Handy–Bessis bounds for the potential −0.1r³ + r⁴ (two dimensions, ℓ = 1)

A particle in two dimensions has H = ½p² + V(r), with V = −0.1r³ + r⁴ and ħ = m = 1. Its angular momentum is ℓ = 1. Bound the lowest level of this sector, E₀.

Bounds, including derived ones, are rounded outwards (lower ones down, upper ones up). Widths and widening factors come from the printed numbers.

The reduced radial function u obeys −0.5u″ + Uu = Eu, with U = 0.375r⁻² − 0.1r³ + r⁴, and vanishes at the origin like r^(3/2). The lowest state has no node, so μₜ = ∫rᵗ Gu dr, with G = r^(3/2), are the moments of a positive measure. For a test function Gh, (H − E)Gh = GR with
  R = −0.5h″ − 1.5r⁻¹h′ + (r⁴ − 0.1r³ − E)h.
At E = E₀, ∫GRu dr = 0. Taking h = rᵗ gives
  μₜ₊₄ − 0.1μₜ₊₃ − Eμₜ − 0.5t(t + 2)μₜ₋₂ = 0
With μ₀ = 1, in terms of E, μ₁, μ₋₁, μ₂ and μ₃,
  μ₄ = E + 0.1μ₃
  μ₅ = 0.1E + Eμ₁ + 1.5μ₋₁ + 0.01μ₃
  μ₆ = 4 + 0.01E + 0.1Eμ₁ + 0.15μ₋₁ + Eμ₂ + 0.001μ₃
  μ₇ = (4000 + 10E + 75000μ₁ + 100Eμ₁ + 150μ₋₁ + 1000Eμ₂ + μ₃ + 10000Eμ₃)/10000

Their Hankel matrix must be positive, also when weighted by r⁻¹. For instance,
  μ₂μ₄ − μ₃² = Eμ₂ + 0.1μ₂μ₃ − μ₃² ≥ 0
  μ₃μ₅ − μ₄² = −E² − 0.1Eμ₃ + Eμ₁μ₃ + 1.5μ₃μ₋₁ ≥ 0
Where that fails, some h has R > 0, which the integral above forbids at E₀. At E = 2.4,
  h = r² − 4r + 4.2
  h′ = 2r − 4
  h″ = 2
  R = r⁶ − 4.1r⁵ + 4.6r⁴ − 0.42r³ − 2.4r² + 9.6r − 14.08 + 6r⁻¹
R is positive for r > 0, with minimum 0.10 at r ≈ 0.876. As h > 0 too, the local energy E + R/h exceeds E, and E₀ > 2.4 (Barta).
At E = 3.6,
  h = r⁴ − 5.5r³ + 9.5r² − 3.6r − 2.7
  h′ = 4r³ − 16.5r² + 19r − 3.6
  h″ = 12r² − 33r + 19
  R = r⁸ − 5.6r⁷ + 10.05r⁶ − 4.55r⁵ − 5.94r⁴ + 20.07r³ − 46.2r² + 54.21r − 28.28 + 5.4r⁻¹
R is positive for r > 0, with minimum 0.022 at r ≈ 1.25. Here h changes sign at r ≈ 1.76. Kept only where h < 0, so that hR < 0, the test function is a trial state of energy below E, so E₀ < 3.6.
The table has the best bounds found as more moments are used, each with an exactly checked h. Diagonalization guides the search for E. The interval's width is relative to the first excitation energy in this sector, E₁ − E₀ ≈ 5.20.

moments up to | matrix size | E₀ | width | seconds
r⁴ | 3 | ≥ −0.1 | — | 0.04
r⁶ | 4 | ≥ 2.6 | — | 0.06
r⁸ | 5 | [2.7, 3.51] | 0.16 | 0.08
r¹⁰ | 6 | [3.260, 3.50] | 0.046 | 0.1
r¹² | 7 | [3.263, 3.309] | 0.0088 | 0.1
r¹⁴ | 8 | [3.2973, 3.307] | 0.0019 | 0.1
r¹⁶ | 9 | [3.2979, 3.29979] | 3.6×10⁻⁴ | 0.2
r²⁰ | 11 | [3.299298, 3.299365] | 1.3×10⁻⁵ | 0.3
r²⁴ | 13 | [3.2993431, 3.2993454] | 4.4×10⁻⁷ | 0.4
r²⁸ | 15 | [3.29934451, 3.29934459] | 1.5×10⁻⁸ | 0.5

With moments up to r¹⁰: leaving out the matrix weighted by r⁻¹ widens the interval to [2.2, 4.4], by a factor of 9.2. Any positive factor may multiply both the measure and the test function, which changes the recursion. With moments up to r¹⁰, and factors scaled to the diagonalized state's size:

factor | E₀ | width
exp(−r) | [3.19, 3.39] | 0.038
exp(−2r) | [3.17, 3.350] | 0.035
exp(−6r) | [3.07, 3.48] | 0.079
exp(−0.4r²) | [3.255, 3.327] | 0.014
exp(−r²) | [3.2943, 3.317] | 0.0044
exp(−3r²) | [−15.9, 3.79] | 3.8

With the factor exp(−r²),
  R = −0.5h″ + (2r − 1.5r⁻¹)h′ + (r⁴ − 0.1r³ − 2r² + 4 − E)h
  μₜ₊₄ − 0.1μₜ₊₃ − 2μₜ₊₂ + [2(t + 2) − E]μₜ − 0.5t(t + 2)μₜ₋₂ = 0
At E = 3.2,
  h = r⁴ − 5.3r³ + 8r² − 4.5r + 6
  h′ = 4r³ − 15.9r² + 16r − 4.5
  h″ = 12r² − 31.8r + 16
  R = r⁸ − 5.4r⁷ + 6.53r⁶ + 5.3r⁵ − 0.75r⁴ − 27.64r³ + 14.4r² + 27.15r − 27.2 + 6.75r⁻¹
R is positive for r > 0, with minimum 0.039 at r ≈ 0.595. Also h > 0, so E₀ > 3.2.
At E = 3.4,
  h = r⁴ + 10r³ − 13r² − 3r − 40
  h′ = 4r³ + 30r² − 26r − 3
  h″ = 12r² + 60r − 26
  R = r⁸ + 9.9r⁷ − 16r⁶ − 21.7r⁵ − 5.1r⁴ + 76r³ + 8.2r² − 82.8r + 28 + 4.5r⁻¹
R is positive for r > 0, with minimum 0.36 at r ≈ 0.773. Here h changes sign at r ≈ 2.02, so E₀ < 3.4.

moments up to | E₀ with this factor | width | seconds
r⁴ | ≥ 2.89 | — | 0.05
r⁶ | [2.89, 3.62] | 0.14 | 0.07
r⁸ | [3.21, 3.37] | 0.031 | 0.08
r¹⁰ | [3.2943, 3.317] | 0.0044 | 0.08
r¹² | [3.2965, 3.29975] | 6.3×10⁻⁴ | 0.1
r¹⁴ | [3.29927, 3.29974] | 9.0×10⁻⁵ | 0.2
r¹⁶ | [3.299301, 3.299362] | 1.2×10⁻⁵ | 0.2
r²⁰ | [3.29934416, 3.2993453] | 2.2×10⁻⁷ | 0.3

Together, these bounds put E₀ in [3.29934451, 3.29934459]. E₀ is concave in the coefficient of r⁴ in V, with slope ⟨r⁴⟩. The same method gives E₀ ≥ 3.1765652 at 0.9 and E₀ ≥ 3.4137563 at 1.1. The chords to E₀ ≤ 3.29934459 at 1 put ⟨r⁴⟩ in [1.144, 1.228], and diagonalization gives 1.184.

Let E* be the lowest level for ℓ = 2. With test functions r^(5/2) exp(−r²) h,
  R = −0.5h″ + (2r − 2.5r⁻¹)h′ + (r⁴ − 0.1r³ − 2r² + 6 − E)h
  μₜ₊₄ − 0.1μₜ₊₃ − 2μₜ₊₂ + [2(t + 3) − E]μₜ − 0.5t(t + 4)μₜ₋₂ = 0
  μ₄ = −6 + E + 2μ₂ + 0.1μ₃
  μ₅ = −0.6 + 0.1E − 8μ₁ + Eμ₁ + 2.5μ₋₁ + 0.2μ₂ + 2.01μ₃
  μ₆ = −6.06 + 2.01E − 0.8μ₁ + 0.1Eμ₁ + 0.25μ₋₁ − 5.98μ₂ + Eμ₂ + 0.401μ₃
At E = 5.42,
  h = r⁴ − 4.9r³ + 7r² − 4.2r + 5
  h′ = 4r³ − 14.7r² + 14r − 4.2
  h″ = 12r² − 29.4r + 14
  R = r⁸ − 5r⁷ + 5.49r⁶ + 4.9r⁵ − 24.342r³ + 6.06r² + 40.614r − 39.1 + 10.5r⁻¹
R is positive for r > 0, with minimum 0.0076 at r ≈ 1.26. Also h > 0, so E* > 5.42.
At E = 5.7,
  h = r² − 1.6r − 1.1
  h′ = 2r − 1.6
  h″ = 2
  R = r⁶ − 1.7r⁵ − 2.94r⁴ + 3.31r³ + 6.5r² − 3.68r − 6.33 + 4r⁻¹
R is positive for r > 0, with minimum 0.065 at r ≈ 0.849. Here h changes sign at r ≈ 2.12, so E* < 5.7.
Moments up to r²⁰ put E* in [5.4752586, 5.47525999], and E* − E₀ in [2.17591401, 2.17591548].